The 2pσ level of NC¹²⁺ at R = 2 bohr

An electron in ℝ³ has H = −½Δ − 7/r_A − 6/r_B in atomic units, with A and B fixed 2 apart. In ξ = (r_A+r_B)/2 and η = (r_B−r_A)/2, 2pσ has axial angular momentum m = 0, no node in ξ and one node in η. We enclose the 2pσ eigenvalue E.

Bounds are rounded outwards (lower ones down, upper ones up). Gaps and percentages come from the printed numbers, unless stated otherwise.

At R = 0 the level is the 2p state of charge 13, at −169/8. 1sσ and 2pσ never cross, so at large R they end at −49/2 (n = 1 on A) and −18 (n = 1 on B), 2pσ with parabolic numbers n₁ = 0, n₂ = 0. The multipole series −18 − 7/R estimates −21.5000, without proof.

With E = −(1/2)p², 2r_Ar_B(H−E) splits into
X = −∂(ξ²−1)∂ + p²(ξ²−1) − 26ξ on ξ > 1 and Y = −∂(1−η²)∂ + p²(1−η²) − 2η on |η| < 1.
Let α be X's lowest eigenvalue, and β Y's second. Both grow with p, and they cancel at the p of 2pσ. So any p and λ with α ≥ λ ≥ −β prove E ≥ −(1/2)p², and the reverse inequalities prove the reverse.

For a lower bound take p = 6.65 and λ = −13.8, and put ν = 26/2p = 260/133 and x = 13.3(ξ−1). Expand in Laguerre functions, f = e^(−x/2) Σ cₖLₖ(x). X is the diagonal 26.6(k+1/2) − ν(ν−1) − 26, plus D†D with D = x d/dx + x/2 − 127/133. D†D is a sum of squares that link neighbouring k. Dropping the squares that reach k ≥ 2 can only lower X + 13.8. It leaves a diagonal tail ≥ 52.4 and this form, exact in the proof and rounded here:
−0.7667c₀² + 25.83c₁² + (0.9549c₀ + c₁)².
Gaussian elimination, here and below on the exact form, gives the pivots 0.145 (c₀), 20.5 (c₁). Each negative one counts an eigenvalue under λ, and with no negative pivot, α ≥ −13.8.

On series Σ (2l+1)uₗPₗ(η) of Legendre polynomials, Y − 13.8 has the form Σ [(2l+1)(l²+l−15.8)uₗ² + 2(l+1)(uₗ−uₗ₊₁)² + 44.2225(l+1)(l+2)(uₗ−uₗ₊₂)²/(2l+3)]. Dropping the squares that reach l ≥ 7 leaves a tail ≥ 40.2 and this symmetric 7×7 band matrix:
l | diagonal | to l+1 | to l+2 | pivot
0 | 15.68 | −2 | −29.48 | 15.7
1 | 17.67 | −4 | −53.07 | 17.4
2 | 66.29 | −6 | −75.81 | 7.41
3 | 138.7 | −8 | −98.27 | −142
4 | 252.2 | −10 | −120.6 | 161
5 | 276.5 | −12 | – | 81.0
6 | 473.2 | – | – | 133
With one negative pivot, β ≥ 13.8 and E ≥ −(1/2)(6.65)² ≥ −22.12.

For an upper bound keep every square, but set the coefficients with k ≥ 2 or l ≥ 7 to zero, which can only raise α and β. At p = 6.53, λ = −13.9 and ν = 1300/653, X + 13.9 gives
−1.013c₀² + 25.11c₁² + (0.9908c₀ + c₁)² + (−0.009188c₁)²,
which is about −0.031 at (c₀, c₁) = (1, 0), so α < −13.9. Y − 13.9 gives Σ [(2l+1)(l²+l−15.9)uₗ² + 2(l+1)(uₗ−uₗ₊₁)² + 42.6409(l+1)(l+2)(uₗ−uₗ₊₂)²/(2l+3)]:
l | diagonal | to l+1 | to l+2 | pivot
0 | 14.53 | −2 | −28.43 | 14.5
1 | 15.47 | −4 | −51.17 | 15.2
2 | 62.03 | −6 | −73.10 | 2.28
3 | 132.6 | −8 | −94.76 | −508
4 | 244.3 | −10 | −116.3 | 94.0
5 | 409.6 | −12 | – | 55.1
6 | 640.8 | – | – | −376
With 2 negative pivots, β < 13.9 and E < −21.32.

Keeping N Laguerre and L Legendre terms, and tuning p, gives these bounds on E. The spreads are the distances between the two bounds on α, and on β, at the true p.
N | L | α spread | β spread | lower | upper | gap/(−E) | time
0 | 0 | – | – | −84.6 | none | – | 5 ms
2 | 3 | 4×10⁻⁷ | 15 | −57.8 | −16.5 | 192% | 7 ms
2 | 5 | 4×10⁻⁷ | 3 | −27.8 | −20.8 | 33% | 6 ms
2 | 7 | 4×10⁻⁷ | 0.2 | −21.84 | −21.47 | 1.7% | 6 ms
2 | 9 | 4×10⁻⁷ | 0.005 | −21.5126 | −21.5050 | 0.035% | 6 ms
2 | 11 | 4×10⁻⁷ | 5×10⁻⁵ | −21.505636 | −21.505557 | 0.00037% | 7 ms
2 | 13 | 4×10⁻⁷ | 3×10⁻⁷ | −21.5055627 | −21.5055616 | 5.1×10⁻⁶% | 7 ms
The first row, with no squares, solves 2p + 13/p − 169/p² = 26. With long cuts but one whole group of squares omitted, the bound is −70.9 without p²(1−η²) (230% too low), −27.8 without 2(1−η) (29% too low) and −22.8 without D†D (6.0% too low). The estimate −21.5000 was 0.026% too high.

Uncertified, the eigenfunctions of X and Y for 2pσ have ⟨ξ⟩ = 1.082, ⟨ξ²⟩ = 1.178, ⟨η⟩ = −0.915 and ⟨η²⟩ = 0.845. So ⟨1/r_A⟩ = (1.082 − 0.915)/(1.178 − 0.845) = 0.502, ⟨1/r_B⟩ = (1.082 + 0.915)/(1.178 − 0.845) = 6.00. Their unrounded values give ⟨−½Δ⟩ = 18.0 and, by the virial theorem, dE/dR = 1.8.

Changing B's charge at R = 2, cuts that reach a gap of 0.01% before rounding give:
Z_B | p | N | L | E
0 | 3.5 | 2 | 10 | [−6.1251, −6.1249]
1.5 | 3.8 | 2 | 10 | [−7.0804, −7.0800]
3 | 4.1 | 3 | 9 | [−8.3330, −8.3325]
4.5 | 5.2 | 2 | 9 | [−13.645, −13.644]
6 | 6.6 | 2 | 10 | [−21.507, −21.505]